Casimir bounds for spins 1/2 on a 7-site fragment of the face-centred cubic lattice

All 7 sites have spin s = 1/2. H = Σ J Sᵢ·Sⱼ over 13 bonds:
J = 2 on 2–3, 2–4, 2–5, 2–6
J = 1 on 1–2, 3–4, 3–5, 3–7, 4–6, 4–7, 5–6, 5–7, 6–7
Bound E₀, the lowest of its 128 energies, by splitting H into solvable pieces.

Bounds are rounded outwards (lower ones down, upper ones up). Gaps, the slack and its shares come from the printed numbers.

If H is a sum of pieces, E₀ is at least the sum of their lowest eigenvalues. S(A) sums the spins on the sites A, so S(A)² = Σ s(s+1) + 2Σ Sᵢ·Sⱼ. Two such spins of sizes a and b, coupled to c (written a ⊗ b → c), have S(A)·S(B) = [c(c+1) − a(a+1) − b(b+1)]/2. Images are under the 8 symmetries generated by (4 5) and (3 4)(5 6).

Minimizing each bond, E₀ ≥ −9×(1/2)×(1/2 + 1) − 4×2×(1/2)×(1/2 + 1) = −12.75. That would need S₂·S(1,3,4,5,6) = −5×0.75 = −3.75, below its minimum −1.75.

A star is a site with some of its neighbours. A linear program shares the couplings among stars:
  S₂·S(1,3,4,5,6) ≥ −(1/2)×(5/2 + 1) = −1.75
  0.5 S₂·S(3,4,5,6) ≥ −0.5×(1/2)×(2 + 1) = −0.75
  0.5 S₃·S(2,4,5,7) ≥ −0.5×(1/2)×(2 + 1) = −0.75; likewise S₄·S(2,3,6,7), S₅·S(2,3,6,7) and S₆·S(2,4,5,7)
  0.5 S₇·S(3,4,5,6) ≥ −0.5×(1/2)×(2 + 1) = −0.75
Pairs in several pieces get their full J: 1 + 2×0.5 = 2 on 2–3; 2×0.5 = 1 on 3–4, 3–7 (and pairs equivalent by symmetry). So E₀ ≥ −1.75 − 0.75 − 4×0.75 − 0.75 = −6.25. No weights do better: ⟨Sᵢ·Sⱼ⟩ = −0.25 on 1–2; −0.375 on 2–3, 2–4, 2–5, 2–6, 3–4, 3–5, 3–7, 4–6, 4–7, 5–6, 5–7, 6–7 obeys all such inequalities at this energy. But it makes S(2,3,4)² = 2.25 + 2×(−3×0.375) = 0, below its minimum 0.75.

Adding triangles:
  S₂·S(1,3,4,5,6) ≥ −(1/2)×(5/2 + 1) = −1.75
  0.25 S(2,3,4)² ≥ 0.25×(1/2)×(3/2) = 0.1875; likewise S(2,3,5)², S(2,4,6)² and S(2,5,6)²
  0.25 S(3,4,7)² ≥ 0.25×(1/2)×(3/2) = 0.1875; likewise S(3,5,7)², S(4,6,7)² and S(5,6,7)²
Pairs in several pieces get their full J: 1 + 2×0.5 = 2 on 2–3; 2×0.5 = 1 on 3–4, 3–7 (and pairs equivalent by symmetry). Subtract the squares' s(s+1) terms, 6×0.75 = 4.5. So E₀ ≥ −1.75 + 4×0.1875 + 4×0.1875 − 4.5 = −4.75. Bicliques such as S(2,7)·S(3,4,5,6) gain nothing.

S(A)², S(B)² and S(A)·S(B) commute, so mixed pieces are solvable too, bonded or not:
  S₂·S(1,3,4,5,6) + 0.1 S(1,3,4,5,6)² is least at 1/2 ⊗ 5/2 → 2: (−1.75) + 0.1×8.75 = −0.875
  S₇·S(3,4,5,6) + 0.125 S(3,4,5,6)² is least at 1/2 ⊗ 2 → 3/2: (−1.5) + 0.125×6 = −0.75
  0.25 S(2,3)·S(4,5) + 0.25 S(2,3)² − 0.1125 S(4,5)² is least at 1 ⊗ 1 → 0: 0.25×(−2) + 0.25×2 − 0.1125×2 = −0.225 [4 images]
  −0.1 S₁·S(3,4) + 0.025 S(3,4)² is least at 1/2 ⊗ 1 → 3/2: −0.1×0.5 + 0.025×2 = 0 [4 images]
Pairs in several pieces get their full J: 0.2 − 2×0.1 = 0 on 1–3; 1 + 0.5 + 2×0.25 = 2 on 2–3; 3×0.25 + 0.2 + 0.05 = 1 on 3–4; 0.25 + 0.2 − 2×0.225 = 0 on 3–6 (and pairs equivalent by symmetry). Subtract the squares' s(s+1) terms, 2.3×0.75 = 1.725. So E₀ ≥ −0.875 − 0.75 − 4×0.225 − 1.725 = −4.25.

Any state's mean energy bounds E₀ from above. A collinear state with 2, 7 down frustrates 3–4, 3–5, 4–6, 5–6 and gives −4×0.5 − 5×0.25 + 4×0.25 = −2.25. In a coupled state Sᵢ acts as gᵢS(A) (projection theorem), with g = 1 at first. Joining A to B adds the energy K times the product S(A)·S(B), where K = Σ J gᵢgⱼ over the bonds between them:
  Align S(2,7) to 1: g = 1/2.
  Align S(3,6) to 1: g = 1/2.
  Align S(4,5) to 1: g = 1/2.
  S(2,7) with S(4,5), 1 ⊗ 1 → 1: product (2 − 2 − 2)/2 = −1, K = 2×2×(1/2)×(1/2) + 2×1×(1/2)×(1/2) = 1.5, energy −1.5; g scales by 1/2 and 1/2.
  S(2,4,5,7) with S(3,6), 1 ⊗ 1 → 0: product (0 − 2 − 2)/2 = −2, K = 2×2×(1/4)×(1/2) + 6×1×(1/4)×(1/2) = 1.25, energy −2.5.
So E₀ ≤ −1.5 − 2.5 = −4, with S = 1/2 carried by S₁.

method | certified E₀ | relative gap to −4.1007
13 bonds | ≥ −12.7500 | 211%
+ 81 stars | ≥ −6.2500 | 52%
+ 8 triangles | ≥ −4.7500 | 16%
+ 30 bicliques | ≥ −4.7500 | 16%
10 pieces as above | ≥ −4.2500 | 3.6%
SDP, ⟨O†O⟩ ≥ 0 for O linear in the spins (8 moments, <0.1 s) | ≥ −7.1251 | 74%
SDP, O quadratic (31 moments, <0.1 s) | ≥ −4.1121 | 0.28%
collinear | ≤ −2.2500 | 45%
coupled | ≤ −4.0000 | 2.5%
diagonalization (blocks ≤ 14, <0.1 s) | −4.1008 to −4.1007 | 0

Uncertified ⟨Sᵢ·Sⱼ⟩, averaged over images, in the ground state (coupled state in brackets): −0.212 (0.000) on 1–2, −0.238 (−0.250) on 2–3, −0.250 (−0.250) on 3–4, −0.246 (−0.250) on 3–7. The last split's slack, −4.1007 + 4.25 = 0.1493, divides among its pieces by how far their means in that state (from unrounded correlations) exceed their minima:
piece | mean | minimum | share with images
0.25 S(2,3)·S(4,5) + 0.25 S(2,3)² − 0.1125 S(4,5)² | −0.2128 | −0.225 | 33%
S₂·S(1,3,4,5,6) + 0.1 S(1,3,4,5,6)² | −0.829 | −0.875 | 31%
−0.1 S₁·S(3,4) + 0.025 S(3,4)² | 0.0101 | 0 | 27%
S₇·S(3,4,5,6) + 0.125 S(3,4,5,6)² | −0.736 | −0.75 | 9%

Diagonalization finds S = 1/2 for the ground state. It puts other total spins, led by 3/2, above −3.6796, so at least 0.4211 higher.